Barta bounds for the 2pπ level of OH⁸⁺ at R = 1.5

An electron in ℝ³ has H = −½Δ − 8/r_A − 1/r_B in atomic units, with A and B fixed 1.5 apart. With ξ = (r_A+r_B)/1.5 and η = (r_B−r_A)/1.5, 2pπ is ρe^(iφ)f(ξ)g(η), in cylindrical ρ and φ, where f has no node and g has no node. We enclose its energy E without any integral.

Bounds are rounded outwards (lower ones down, upper ones up). Gaps come from the printed bounds.

The atomic ψ = ρe^(iφ)exp(−4r_A) has Hψ/ψ = −8 − 1/r_B, which has no floor. With both cusps, ρe^(iφ)exp(−4r_A − (1/2)r_B) has Hψ/ψ = −65/8 − 2cos θ, where AB subtends θ at the electron, so −81/8 ≤ E ≤ −49/8.

For E = −(8/9)p², 2r_Ar_B(H−E) acts on fg as the sum of
X = −(ξ²−1)∂² − 4ξ∂ + p²(ξ²−1) − 13.5ξ and Y = −(1−η²)∂² + 4η∂ + p²(1−η²) − 10.5η.
X's lowest eigenvalue α and Y's lowest β grow with p and cancel at 2pπ, so α + β ≥ 0 at some p proves E ≥ −(8/9)p². By Barta's inequality they lie within the ranges of Xf/f and Yg/g for positive trial functions.

From below, take p = 3.14, t = (ξ−1)/(ξ+1) in [0,1), and f = (ξ+1)^(0.15) e^(−3.14ξ)h(t). Then Xf/f has the term (6.28×2.15 − 13.5)ξ ≥ 0.002, and the rest is −1.242 − 0.1725t − [t(1−t)²h″ + (2 − 14.26t − 0.3t²)h′]/h. Put h = exp(∫v dt) with v = 0.01. That makes the rest
−1.262 − 0.03t + 0.0032t² − 0.0001t³,
which runs from −1.2620 at t = 0 to −1.2889 at 1. Adding the ξ term's 0.002, α ≥ −1.287.
Put g = exp(∫v dη) with v = 2.66 + 0.36η. Then Yg/g = 9.8596 − 10.5η − 9.8596η² − (1−η²)(7.4356 + 1.9152η + 0.1296η²) + 4η(2.66 + 0.36η)
= 2.424 − 1.7752η − 1.1136η² + 1.9152η³ + 0.1296η⁴,
whose turning and end values are 1.3000 at η = −1, 2.8366 at −0.40, 1.3152 at 0.75 and 1.5800 at 1. So β ≥ 1.300, α + β ≥ 0.013, and E ≥ −(8/9)(3.14)² ≥ −8.77. Here and below, coefficients are shown rounded, but each step and value uses the exact ones.

From above, take p = 3.11, and f = (ξ+1)^(0.17) e^(−3.11ξ)h(t). Then Xf/f has the term (6.22×2.17 − 13.5)ξ ≤ −0.0026, and the rest is −1.3974 − 0.1989t − [t(1−t)²h″ + (2 − 14.1t − 0.34t²)h′]/h. Put h = exp(∫v dt) with v = 0.01. That makes the rest
−1.4174 − 0.058t + 0.0036t² − 0.0001t³,
which runs from −1.4174 at t = 0 to −1.4719 at 1. Adding the ξ term's −0.0026, α ≤ −1.420.
Put g = exp(∫v dη) with v = 2.89 + 0.07η. Then Yg/g = 9.6721 − 10.5η − 9.6721η² − (1−η²)(8.4221 + 0.4046η + 0.0049η²) + 4η(2.89 + 0.07η)
= 1.25 + 0.6554η − 0.9749η² + 0.4046η³ + 0.0049η⁴,
whose turning and end values are −0.7800 at η = −1, 1.3850 at 0.48 and 1.3400 at 1. So β ≤ 1.385, α + β ≤ −0.035, and E ≤ −(8/9)(3.11)² ≤ −8.597.

At p = 3.14, α's floor −1.287 becomes −1.42 without the coefficient 0.01. At p = 3.14, β's floor 1.300 becomes −9.06 without the coefficient 2.66 and −0.14 without the coefficient 0.36. Without (ξ+1)^(0.15), Xf/f would fall like −0.94ξ and give no bound.

Tuning p and the polynomials in the two exponents, of the listed degrees in t and η, gives these bounds on E. It starts from a fit to the finite-difference results below. The slack is how far the floors lie under α and β at the true p.
degrees | lower | upper | gap/(−E) | slack under α, β | time
0, 0 | −28.0 | −2.5 | 295% | 0.2, 12 | 3 ms
0, 1 | −10.2 | −8.5 | 20% | 0.2, 1 | 20 ms
1, 2 | −8.730 | −8.635 | 1.1% | 3×10⁻⁵, 0.1 | 60 ms
1, 3 | −8.657 | −8.640 | 0.20% | 3×10⁻⁵, 0.02 | 60 ms
2, 4 | −8.6436 | −8.6415 | 0.024% | <10⁻⁶, 0.003 | 90 ms
3, 6 | −8.641926 | −8.641850 | 0.00088% | <10⁻⁶, 7×10⁻⁵ | 0.1 s
4, 8 | −8.6418786 | −8.6418772 | 1.6×10⁻⁵% | <10⁻⁶, <10⁻⁶ | 0.2 s

Finite differences, uncertified, give E ≈ −8.64188 and α = −β ≈ −1.385. At degree 2, the best Yg/g touches its floor at −1.00 (weight 0.06) and 0.74 (weight 0.94), the weights being the Lagrange multipliers of the search for the highest floor. As a distribution these have ⟨η⟩ = 0.64 and ⟨η²⟩ = 0.57, against the true 0.69 and 0.53.